How low can the energy of O₃ go?

24 nonrelativistic electrons move in the continuum among 3 fixed point nuclei: three of charge 8. All Coulomb terms are included. E is the infimum of the ground-state energy, in hartrees, over all positions of the nuclei at which balls around them don't overlap, of radius 1 bohr for O. Bound it by hand.

Final and intermediate bounds are rounded outwards (lower ones down, upper ones up) unless marked ≈, with the constant K rounded down. Gaps come from the printed bounds.

1. The united atom. Drop every repulsion, and give a nucleus of charge Z the share Z/24 of the kinetic energy. The Hamiltonian becomes an average of bare atoms of charge 24, whose shells fill as 2, 8, 14:
E ≥ −288·(2 + 8/4 + 14/9) = −1600.

2. The nearest nucleus. By Baxter's inequality the whole potential energy is at least −Σ 17/dᵢ, where dᵢ is electron i's distance from the nearest nucleus. The kinetic energy at density ρ is at least K∫ρ^(5/3) (Lieb–Thirring), with K = 2.23 (Frank, Hundertmark, Jex and Nam), and Kρ^(5/3) − Wρ ≥ −cW₊^(5/2) with c = 0.4(0.6/K)^(3/2). Here c ≤ 0.0559. For W = 17/d − 17/0.5, ∫W₊^(5/2) ≤ 3·(5π²/4)·17^(5/2)·√0.5 ≤ 31190, so
E ≥ −0.0559·31190 − 24·17/0.5 ≥ −2559.6.

3. Neutral balls. By Lieb and Oxford, Σ 1/rᵢⱼ averages at least the Hartree energy D less 1.68∫ρ^(4/3). Since 1.68ρ^(4/3) ≤ 0.27ρ^(5/3) + 0.84²ρ/0.27, that costs 0.84²·24/0.27 = 62.72 and leaves K = 1.96, with c ≤ 0.0678. Replace D by its tangent at a set of spherical clouds, each of which screens one nucleus to W = Z(1 − r/R)²/r within a radius R that fits in its ball. By Newton's theorem the clouds' mutual energy cancels the nuclear repulsion. Each cloud's own energy is 2Z²/(3R), and ∫W^(5/2) = (2048π/693)Z^(5/2)√R.
O, with R = 0.82: 2·8²/(3·0.82) + 0.0678·(2048π/693)·8^(5/2)·√0.82 ≤ 155.3
So E ≥ −3·155.3 − 62.72 ≥ −528.7.

4. Separate atoms as the trial state. For this bound, take the filling 1s² 2p⁶, which needn't be the atom's own. Average over determinants and drop exchange. By Newton's theorem each pair repels by at most ⟨1/r⟩ of its later member, so each subshell sees a point charge Z* and can be hydrogenic. Within a nodeless one there is a further factor 1 − C(4n, 2n)/16ⁿ, at most 5/8 for 1s and 0.73 for 2p.
O 1s²: Z* = 8 − 5/16 = 7.6875, energy −2·7.6875²/2 ≤ −59.09
O 2p⁶: Z* = 8 − 2 − 2.5·0.73 = 4.175, energy −6·4.175²/8 ≤ −13.07
Adding the atoms, E ≤ −3·72.16 ≤ −216.4.

Result: −528.7 ≤ E ≤ −216.4. Relative to the trial state's total binding, 216.4, the gaps are 639% (united atom), 1083% (Baxter and Lieb–Thirring) and 144% (neutral balls). Step 1 isn't extensive: for 2 copies of O₃ the united atom gives −1152·(2 + 8/4 + 18/9 + 20/16) = −8352, below step 2's −5119.2.